The mixture A₅B₄C₃ in a one-dimensional trap, with contact forces

Five bosons A of mass 3, four bosons B of mass 2 and three bosons C of mass 4 move in ℝ, each with p²/2m + ½mx² (ħ = ω = 1). A pair at distance r has V = 0.25δ(r) for AA, V = −0.5δ(r) for AB, V = 0.25δ(r) for AC, V = 0.25δ(r) for BB, V = 0.25δ(r) for BC and V = 0 for CC. E is the ground-state energy.

Bounds, including those on the pairs' levels, are rounded outwards (lower ones down, upper ones up). The gap and percentages come from the printed numbers.

The total mass is 15 + 8 + 12 = 35. Post's identity makes H − 1/2 a sum of pair terms ½wp² + ½kr² + V, with k = mm′/35 and w = (m + m′)²/(35mm′). For gδ(r) the lowest level is η√(wk), where 2Γ(¾ − η/2)/Γ(¼ − η/2) = −γ and γ = g/(w³k)^¼.
pair | number | k | w | √(wk) | γ | η | level ≥
AA | 10 | 9/35 | 4/35 | 0.1714 | 1.786 | 1.0527 | 0.1804
AB | 20 | 6/35 | 5/42 | 0.142857 | −3.834058 | −7.333126 | −1.0476
AC | 15 | 12/35 | 7/60 | 0.2000 | 1.6366 | 1.0283 | 0.2056
BB | 6 | 4/35 | 4/35 | 0.1143 | 2.188 | 1.1082 | 0.1266
BC | 12 | 8/35 | 9/70 | 0.1714 | 1.684 | 1.0363 | 0.1776
CC | 3 | 16/35 | 4/35 | 0.22857 | 0 | 0.50000 | 0.1142
So E ≥ 0.5 + 10 × 0.1804 − 20 × 1.0476 + 15 × 0.2056 + 6 × 0.1266 + 12 × 0.1776 + 3 × 0.1142 = −12.3306.

The internal kinetic energy of A₅, B₄ and C₃ can be reshared, since any normalized mix of pᵢ − P/N, pⱼ − P′/N′ and two species' relative momentum is conjugate to r, with P and P′ their total momenta. A share s from N bosons of total mass M gives like pairs w = 4s/M, and n unlike pairs √w = Σ√(s(N − 1)²/Mn) + √((M + M′)²/35MM′n). A gives 0.095 (was 3/7) to AA, 0.865 (was 8/35) to AB and 0.04 (was 12/35) to AC; B gives 0.936 (was 3/7) to AB, 0.037 (was 8/35) to BB and 0.027 (was 12/35) to BC; C gives 0.515 (was 3/7) to AC, 0.314 (was 8/35) to BC and 0.171 (was 12/35) to CC (0.15 s to optimize).
pair | w, rounded down | √(wk) | γ | η | level ≥
AA | 0.095 × 4/15 ≥ 0.025333 | 0.08071 | 5.529 | 1.3134 | 0.1060
AB | [√(0.865 × 4/75) + √(0.936 × 9/160) + √(529/84000)]² ≥ 0.27415 | 0.216788 | −2.050964 | −2.048072 | −0.4440
AC | [√(0.04 × 16/225) + √(0.515 × 1/45) + √(27/3500)]² ≥ 0.061574 | 0.1453 | 2.643 | 1.1576 | 0.1681
BB | 0.037 × 1/2 ≥ 0.018500 | 0.04598 | 8.572 | 1.3751 | 0.0632
BC | [√(0.027 × 3/32) + √(0.314 × 1/36) + √(5/504)]² ≥ 0.059198 | 0.11632 | 3.0127 | 1.18985 | 0.1384
CC | 0.171 × 1/3 ≥ 0.057000 | 0.1614 | 0 | 0.5000 | 0.0807
Now E ≥ 0.5 + 10 × 0.1060 − 20 × 0.4440 + 15 × 0.1681 + 6 × 0.0632 + 12 × 0.1384 + 3 × 0.0807 = −2.5164.

From above take exp(−½Σar²), with a = 0.18 for AA, 0.68 for AB, 0.097 for AC, 0.048 for BB, 0.038 for BC and 0.61 for CC. A pair has ⟨r²⟩ = (1/2)R and ⟨δ⟩ = 1/√(πR), where R is its resistance in a network of conductances a. Modes within A have stiffness 5 × 0.18 + 4 × 0.68 + 3 × 0.097 = 3.911, within B have stiffness 5 × 0.68 + 4 × 0.048 + 3 × 0.038 = 3.706 and within C have stiffness 5 × 0.097 + 4 × 0.038 + 3 × 0.61 = 2.467. Energies are rounded up.
pair | R | (1/4)a(1/m + 1/m′) | (1/4)kR | ⟨V⟩ | all such pairs
AA | 2/3.911 ≈ 0.5114 | 0.0300 | 0.0329 | 0.1973 | 2.6020
AB | (4/5)/3.911 + (3/4)/3.706 + 1/13.95 ≈ 0.4786 | 0.1417 | 0.0206 | −0.4077 | −4.9080
AC | (4/5)/3.911 + (2/3)/2.467 + 1/1.89621 ≈ 1.00215 | 0.0142 | 0.0859 | 0.1409 | 3.6150
BB | 2/3.706 ≈ 0.539665 | 0.0120 | 0.0155 | 0.1921 | 1.3176
BC | (3/4)/3.706 + (2/3)/2.467 + 1/1.7704 ≈ 1.0375 | 0.0072 | 0.0593 | 0.1385 | 2.4600
CC | 2/2.467 ≈ 0.8107 | 0.0763 | 0.0927 | 0 | 0.5070
With the centre of mass, E ≤ 6.0936.

So −2.5164 ≤ E ≤ 6.0936. The gap 8.6100 is 57% of the trial state's Σ|⟨V⟩| = 15.1, and resharing closed 53% of Post's. Gaussians of the unrounded widths overshoot the reshared levels by totals of 1.3659 for AA, 4.0019 for AB, 1.1109 for AC, 0.9178 for BB, 0.8840 for BC and 0.0887 for CC, leaving 0.2408 for the trial state's extra kinetic energy and rounding. Whether E is above the free 6 stays open.

Changing only AB gives:
V for AB | A's share to AB | Post | reshared | upper
0.5δ(r) | 0.34 | 12.175 | 12.239 | 16.716
−0.25δ(r) | 0.63 | 3.547 | 5.207 | 9.592
−δ(r) | 0.98 | −75.367 | −28.573 | −5.811